Two-mode Rabi model with a Stark term and a Kerr term: which of two sectors lies lower

A doublet (σz = ±1, σ₊ = σ₋† = |↑⟩⟨↓|) couples to untruncated oscillators a and b. In units of a's quantum,
H = a†a + b†b + 2.5σz − 0.5σz a†a + 0.02a†²a² + 0.6(ab + a†b†)(σ₊ + σ₋).
E₁ is the lowest energy among the states that H connects to |0,0,↑⟩ (no quanta in a, none in b), and E₂ the same for |0,1,↓⟩. Enclose E₂ − E₁.

Bounds, which may include a small safety margin, are rounded outwards (lower ones down, upper ones up), and pivots are rounded down. Gaps come from the printed numbers.

First sector. abσ₋ annihilates |0,0,↑⟩, and a†b†σ₋ and a†b†σ₊ alternately generate |0,0,↑⟩, |1,1,↓⟩, |2,2,↑⟩, |3,3,↓⟩, |4,4,↑⟩, …. In this chain d(n) = ⟨n|H|n⟩ and β(n) = ⟨n−1|H|n⟩², counting sites from 0.
|2j,2j,↑⟩: d(2j) = 2j + 2j + 2.5 − 0.5(2j) + 0.02(2j)(2j−1) = 0.08j² + 2.96j + 2.5, β(2j) = 0.36(2j)².
|2j+1,2j+1,↓⟩: d(2j+1) = (2j+1) + (2j+1) − 2.5 + 0.5(2j+1) + 0.02(2j+1)(2j) = 0.08j² + 5.04j, β(2j+1) = 0.36(2j+1)².
Thus d = 2.5, 0, 5.54, 5.12, 8.74, 10.4, 12.1, 15.84, … and β = 0, 0.36, 1.44, 3.24, 5.76, 9, 12.96, 17.64, ….

Second sector. abσ₊ annihilates |0,1,↓⟩, and a†b†σ₊ and a†b†σ₋ alternately generate |0,1,↓⟩, |1,2,↑⟩, |2,3,↓⟩, |3,4,↑⟩, |4,5,↓⟩, ….
|2j,2j+1,↓⟩: d(2j) = 2j + (2j+1) − 2.5 + 0.5(2j) + 0.02(2j)(2j−1) = 0.08j² + 4.96j − 1.5, β(2j) = 0.36(2j+1)(2j).
|2j+1,2j+2,↑⟩: d(2j+1) = (2j+1) + (2j+2) + 2.5 − 0.5(2j+1) + 0.02(2j+1)(2j) = 0.08j² + 3.04j + 5, β(2j+1) = 0.36(2j+2)(2j+1).
Thus d = −1.5, 5, 3.54, 8.12, 8.74, 11.4, 14.1, 14.84, … and β = 0, 0.72, 2.16, 4.32, 7.2, 10.8, 15.12, 20.16, ….

In the second sector, ψ = (50, −7, 2) has Σψ² = 2553 and Σdψ² = −3750 + 245 + 14.16 = −3490.84, and the links subtract 2(350√0.72 + 14√2.16) ≥ 635.1, so ⟨H⟩ ≤ (−3490.84 − 635.1)/2553 ≤ −1.616. For any weight q > 0, a link can lower the energy by at most qψ(n)² + (β/q)ψ(n−1)², by a completed square. So H ≥ diag R, with R(n) = d(n) − q(n) − β(n+1)/q(n+1) and q(0) = 0. In the first sector, q(2j) = 1.5(2j) and q(2j+1) = 1.5(2j+1) give
R(2j) = 0.08j² + 2.96j + 2.5 − 1.5(2j) − 0.24(2j+1) = 0.08j² − 0.52j + 2.26,
R(2j+1) = 0.08j² + 5.04j − 1.5(2j+1) − 0.24(2j+2) = 0.08j² + 1.56j − 1.98.
Beyond site 3, R(n) ≥ R(6) = 1.42 ≥ x = −0.401, so there the pivots of H − x, eliminated inwards by p(n) = d(n) − x − β(n+1)/p(n+1), are at least q(n). From q(4) = 6, rounding down:
p(3): 5.521 − 5.76/6 → 4.561
p(2): 5.941 − 3.24/4.561 → 5.23
p(1): 0.401 − 1.44/5.23 → 0.125
p(0): 2.901 − 0.36/0.125 → 0.021
All are positive, so E₁ ≥ −0.401 > −1.616 ≥ E₂.

Conversely, for E₁, ψ = (10, −50, 11, −4) has Σψ² = 2737 and Σdψ² = 250 + 670.34 + 81.92 = 1002.26, and the links subtract 2(500√0.36 + 550√1.44 + 44√3.24) ≥ 2078.4, so ⟨H⟩ ≤ (1002.26 − 2078.4)/2737 ≤ −0.393. For E₂, q(2j) = 1.25(2j+1) and q(2j+1) = 1.25(2j+2) give, for n ≥ 1,
R(2j) = 0.08j² + 4.96j − 1.5 − 1.25(2j+1) − 0.288(2j+1) = 0.08j² + 1.884j − 3.038,
R(2j+1) = 0.08j² + 3.04j + 5 − 1.25(2j+2) − 0.288(2j+2) = 0.08j² − 0.036j + 1.924.
Beyond site 3, R(n) ≥ R(4) = 1.05 ≥ x = −1.619, and from q(4) = 6.25:
p(3): 9.739 − 7.2/6.25 → 8.587
p(2): 5.159 − 4.32/8.587 → 4.655
p(1): 6.619 − 2.16/4.655 → 6.154
p(0): 0.119 − 0.72/6.154 → 0.002
Hence 1.215 ≤ E₁ − E₂ ≤ −0.393 + 1.619 = 1.226.

With more digits, and the two gaps' sum relative to the splitting of about 1.22:
last site kept | E₁ | E₂ | both gaps/splitting | decided | time
1 | [−0.60, −0.13] | [−1.620, −1.608] | 0.40 | yes | 8 ms
2 | [−0.401, −0.369] | [−1.6178, −1.6161] | 0.028 | yes | 10 ms
3 | [−0.3996, −0.3937] | [−1.61702, −1.61690] | 0.0049 | yes | 5 ms
4 | [−0.39790, −0.39727] | [−1.616983, −1.616971] | 5.3e-4 | yes | 7 ms
5 | [−0.397759, −0.397686] | [−1.6169783, −1.6169772] | 6.1e-5 | yes | 7 ms
So −1.219293 ≤ E₂ − E₁ ≤ −1.219218 from the last row, against −1.5 without the coupling. The last row's upper states have ⟨a†a⟩ ≈ 1.02, ⟨b†b⟩ ≈ 1.02 and ⟨σz⟩ ≈ −0.827, against ⟨a†a⟩ ≈ 0.0226, ⟨b†b⟩ ≈ 1.02 and ⟨σz⟩ ≈ −0.963 (uncertified).

With the couplings scaled by λ:
λ | E₂ − E₁
0.25 | [−1.49, −1.48]
0.5 | [−1.43, −1.42]
0.75 | [−1.34, −1.33]
1 | [−1.22, −1.21]
1.25 | [−1.07, −1.06]
1.5 | [−0.870, −0.869]
2 | [−0.154, −0.153]